Casimir inequalities for a spin-(3/2, 3/2, ½, ½) Heisenberg strip with four sites, three triangles and four pentagons per cell

Each cell n ∈ ℤ has spins aₙ, bₙ, cₙ and dₙ of lengths 3/2, 3/2, ½ and ½ (ħ = 1), and

H = Σₙ [aₙ·bₙ + aₙ·cₙ + bₙ·cₙ + aₙ·dₙ + bₙ·dₙ + cₙ·aₙ₊₁ + cₙ·bₙ₊₁ + dₙ·cₙ₊₁].

Bound the ground-state energy per cell, e, in exact rationals by adding angular momenta.

Bounds and percentage ranges are rounded outwards (lower ends down, upper ends up). The gap and percentages come from the printed bounds.

Averaged over n, let x = ⟨aₙ·bₙ⟩, y = ⟨aₙ·cₙ + bₙ·cₙ⟩/2, z = ⟨aₙ·dₙ + bₙ·dₙ⟩/2, u = ⟨cₙ·aₙ₊₁ + cₙ·bₙ₊₁⟩/2 and v = ⟨dₙ·cₙ₊₁⟩, so that e = x + 2y + 2z + 2u + v. A block here is two groups of spins, with one coupling inside each and one between them. The pairs in a group of total length A add up to [A(A + 1) − Σs(s + 1)]/2, and groups of lengths A ≥ B have a scalar product in [−B(A + 1), AB]. A block's lowest level, averaged over its images under the lattice's symmetries, is a linear inequality on the means, and a linear program combines these.

Single bonds give x ≥ −15/4, y ≥ −5/4, z ≥ −5/4, u ≥ −5/4 and v ≥ −3/4, so e ≥ −15/4 − 5/2 − 5/2 − 5/2 − 3/4 = −12.

Blocks of three spins:
- (a₁ + b₁ + c₁)² ≥ 3/4 (spin ½ or more) puts its three pairs' sum at or above (3/4 − 2×15/4 − 3/4)/2, so x + 2y ≥ −15/4 (the last optimum had −25/4).
- With a₁ + b₁ of length 0, 1, 2 or 3, 4 c₁·(a₁ + b₁) + a₁·b₁ is at least 0 − 15/4 = −15/4, −4 − 11/4 = −27/4, −6 − 3/4 = −27/4 or −8 + 9/4 = −23/4, so x + 8y ≥ −27/4 (was −55/4).
- With a₁ + b₁ of length 0, 1, 2 or 3, 4 d₁·(a₁ + b₁) + a₁·b₁ is at least 0 − 15/4 = −15/4, −4 − 11/4 = −27/4, −6 − 3/4 = −27/4 or −8 + 9/4 = −23/4, so x + 8z ≥ −27/4 (was −55/4).
- With a₂ + b₂ of length 0, 1, 2 or 3, 4 c₁·(a₂ + b₂) + a₂·b₂ is at least 0 − 15/4 = −15/4, −4 − 11/4 = −27/4, −6 − 3/4 = −27/4 or −8 + 9/4 = −23/4, so x + 8u ≥ −27/4 (was −55/4).
Then e = (1/3)(x + 2y) + (1/6)(x + 8y) + (1/4)(x + 8z) + (1/4)(x + 8u) + v ≥ −5/4 − 9/8 − 27/16 − 27/16 − 3/4 = −13/2 = −6.5. An optimal point is x = −11/4, y = −1/2, z = −1/2, u = −1/2, v = −3/4. Such blocks of four gain nothing in x, y, z, u and v alone.

Blocks of five spins:
- With a₂ + b₂ of length 0, 1, 2 or 3, (a₂ + b₂)·(c₁ + c₂ + d₂) + a₂·b₂ is at least 0 − 15/4 = −15/4, −5/2 − 11/4 = −21/4, −9/2 − 3/4 = −21/4 or −6 + 9/4 = −15/4, so x + 2y + 2z + 2u ≥ −21/4 (was −23/4).
Then e = (x + 2y + 2z + 2u) + v ≥ −21/4 − 3/4 = −6. An optimal point is x = −11/4, y = −1/2, z = −1/2, u = −1/4, v = −3/4. Such blocks of six gain nothing in x, y, z, u and v alone.

Bring in the uncoupled p = ⟨cₙ·dₙ⟩ and q = ⟨cₙ·cₙ₊₁⟩, which must cancel in the end:
- With a₂ + b₂ + c₂ of length ½, 3/2, 5/2 or 7/2, (c₁ + d₂)·(a₂ + b₂ + c₂) + a₂·b₂ + a₂·c₂ + b₂·c₂ is at least −1 − 15/4 = −19/4, −5/2 − 9/4 = −19/4, −7/2 + 1/4 = −13/4 or −9/2 + 15/4 = −3/4, so x + 2y + 2z + 2u + p + q ≥ −19/4.
- With d₁ + c₂ of length 0 or 1, −2 c₁·(d₁ + c₂) + d₁·c₂ is at least 0 − 3/4 = −3/4 or −1 + 1/4 = −3/4, so v − 2p − 2q ≥ −3/4.
Then e = (x + 2y + 2z + 2u + p + q) + (1/2)v + (1/2)(v − 2p − 2q) ≥ −19/4 − 3/8 − 3/8 = −11/2 = −5.5. An optimal point is x = −57/44, y = −21/44, z = −25/44, u = −15/22, v = −3/4, p = −5/44, q = 5/44.

All two-group blocks of up to six among seven consecutive spins (ordered a₁, b₁, c₁, d₁, a₂, …), with 16 unknowns, give e ≥ −5.2444 from 13 inequalities, a separate certificate that is not printed. The uncoupled p and q were picked with hindsight, by trying subsets of the means in this program's certificate.

From above, take products of blocks in which two groups at full length are coupled to their least total spin. The projection theorem gives the moments, and a bond between blocks has their product. Periods of 1 and 2 cells were searched.
- Single spins, repeated every cell: point a₁, c₁ up and b₁, d₁ down. Then x = −9/4, y = (−3/4 + 3/4)/2 = 0, z = (3/4 − 3/4)/2 = 0, u = (3/4 − 3/4)/2 = 0 and v = −1/4, so e ≤ −5/2 = −2.5.
- Pairs, repeated every cell: couple a₁ with b₁ to a singlet, so that ⟨a₁·b₁⟩ = −15/4; couple d₁ with c₂ to a singlet, so that ⟨d₁·c₂⟩ = −3/4. Then x = −15/4, y = 0, z = 0, u = 0 and v = −3/4, so e ≤ −9/2 = −4.5.
- Up to four spins: nothing lower was found.

Numerically, locally translation-invariant density matrices on 8 spins certify e ≥ −5.134 (2 s for the best cluster tried), and a matrix-product state of bond dimension 32 certifies e ≤ −4.991 (1 s). The gap between the rational bounds −5.2444 (from all two-group blocks) and −9/2 is 0.744, about 15% of |e| ≈ 4.991. By the numerical bounds, the rational lower bound's own error is 14 to 35% of that gap.

The matrix-product state has x = −2.750, y = −0.172, z = −0.475, u = −0.428, v = −0.090, p = 0.130 and q = 0.129 (uncertified). Its excess over −11/2, which includes its own error, is the sum of each inequality's slack times its multiplier:

inequality | slack | multiplier | product
x + 2y + 2z + 2u + p + q ≥ −19/4 | 0.109 | 1 | 0.109
v ≥ −3/4 | 0.660 | 1/2 | 0.330
v − 2p − 2q ≥ −3/4 | 0.142 | 1/2 | 0.071

These products, from the rounded means, add up to 0.510.